A moment hierarchy for spins 3/2 on a polyhedron of 4 triangles, 8 pentagons and 4 hexagons

All 24 sites have spin s = 3/2. H = Σ J Sᵢ·Sⱼ over 38 bonds:
J = 1 on the path 1–2–…–24, 1–8, 1–14, 2–4, 3–15, 4–6, 5–24, 7–23, 9–22, 10–14, 11–20, 12–20, 13–17, 16–24, 18–23, 19–21
It has 2.8×10¹⁴ states and 8 site symmetries. Enclose its ground-state energy E₀.

Bounds are rounded outwards (lower ones down, upper ones up). Gaps and percentages come from the printed bounds.

Luttinger–Tisza. As a matrix, J + diag(μ) ⪰ 0 for μ = 2.68 on {1,7,10,13,15,18,22,24}, 1.81 on {2,3,5,6,11,12,19,21}, 2.55 on {4,20}, 2.4 on {8,9,16,17} and 3.14 on {14,23}. Then H + ½Σ μSᵢ² is a sum of squares, and E₀ ≥ −½Σ μ s(s+1) = −½(8×2.68×3.75 + 8×1.81×3.75 + 2×2.55×3.75 + 4×2.4×3.75 + 2×3.14×3.75) ≥ −106.688. With s² instead, unentangled states have ⟨H⟩ ≥ −64.013.

Or split H into solvable pieces and their symmetry images, and add up the minima. S(A) sums the spins on the sites A:
  S₁·S(2,8,14) ≥ −(3/2)×(9/2 + 1) = −8.25 [8 images]
  0.5 S(2,3,4)² ≥ 0.5×(1/2)×(3/2) = 0.375; likewise S(4,5,6)², S(11,12,20)² and S(19,20,21)²
  S₈·S₉ ≥ −(3/2)×(3/2 + 1) = −3.75; likewise S₁₆·S₁₇
Subtract the squares' s(s+1) terms, 6×3.75 = 22.5. So E₀ ≥ −8×8.25 + 4×0.375 − 2×3.75 − 22.5 = −94.5. Luttinger–Tisza's optimum would make S₁·S(2,8,14) ≈ −10.0, below its minimum.

Matrix-product states of spin 0 keeping 10, 30, 100 and 300 multiplets (74 s) certify E₀ ≤ −72.994, −76.044, −76.990 and −77.135. From below, minimize ⟨H⟩ over moments that obey ⟨O†O⟩ ≥ 0 for O in a growing span of operators, and two commutator conditions that any ground state meets. Quadratics are Sᵢ·Sⱼ, Sᵢ×Sⱼ and the symmetric traceless tensors SᵢᵃSⱼᵇ (also with i = j). Gaps are relative to the best trial energy, −77.135:
  the identity and the 24 spins, which is Luttinger–Tisza with the best μ (47 moments, <0.1 s): E₀ ≥ −106.476, gap 38%
  + quadratics on the 38 bonds (487 moments, 0.3 s): E₀ ≥ −81.119, gap 5.2%
  + quadratics on 110 pairs within distance 2 (2255 moments, 7 s): E₀ ≥ −80.345, gap 4.2%
  + ⟨[H, Sᵢ·Sⱼ×Sₖ]⟩ = 0 on connected sites (2255 moments, 7 s): E₀ ≥ −80.330, gap 4.1%
  + ⟨[O†, [H, O]]⟩ ≥ 0 on bonds (2255 moments, 9 s): E₀ ≥ −80.302, gap 4.1%
So −3.3460 ≤ E₀/24 ≤ −3.2139. Entanglement gains at least −64.013 + 77.135 = 13.122, and the enclosure's width, 3.167, is 24% of that.

The quadratics gain 26.131 in reaching −80.345. That bound falls to −82.853 (10% of the gain lost) without Sᵢ·Sⱼ, falls to −98.657 (70% of the gain lost) without Sᵢ×Sⱼ and falls to −80.358 (under 1% of the gain lost) without the tensors.

Uncertified mean ⟨Sᵢ·Sⱼ⟩ in the last relaxation (trial state in brackets), for 66 of the 276 pairs:
  distance 1: −2.76 (−2.66) on 8 pairs like 1–2, −2.43 (−2.37) on 8 pairs like 1–8, −2.04 (−1.98) on 8 pairs like 1–14, −1.24 (−1.19) on 4 pairs like 2–3, −1.66 (−1.57) on 8 pairs like 2–4, −2.09 (−1.91) on 2 pairs like 8–9
  distance 2: 0.28 (0.20) on 8 pairs like 1–3
  distance 3: 0.02 (0.04) on 8 pairs like 1–5
  distance 4: 1.63 (1.59) on 4 pairs like 1–18
  distance 5: −1.62 (−1.49) on 8 pairs like 1–19
The pieces' gap of 23% arises as the trial state's unrounded correlations give S₁·S(2,8,14) ≈ −7.0 against −8.25, 0.5 S(2,3,4)² ≈ 1.30 against 0.375 and S₈·S₉ ≈ −1.9 against −3.75.

With ⟨H⟩ at most the trial energy, quadratics and commutators certify that in any ground state ⟨Sᵢ·Sⱼ⟩, averaged over the 4 pairs like 2–3, is in [−2.64, 1.39], which leaves its sign open. Likewise S(S+1) ≤ 38.1, so the total spin is at most 5.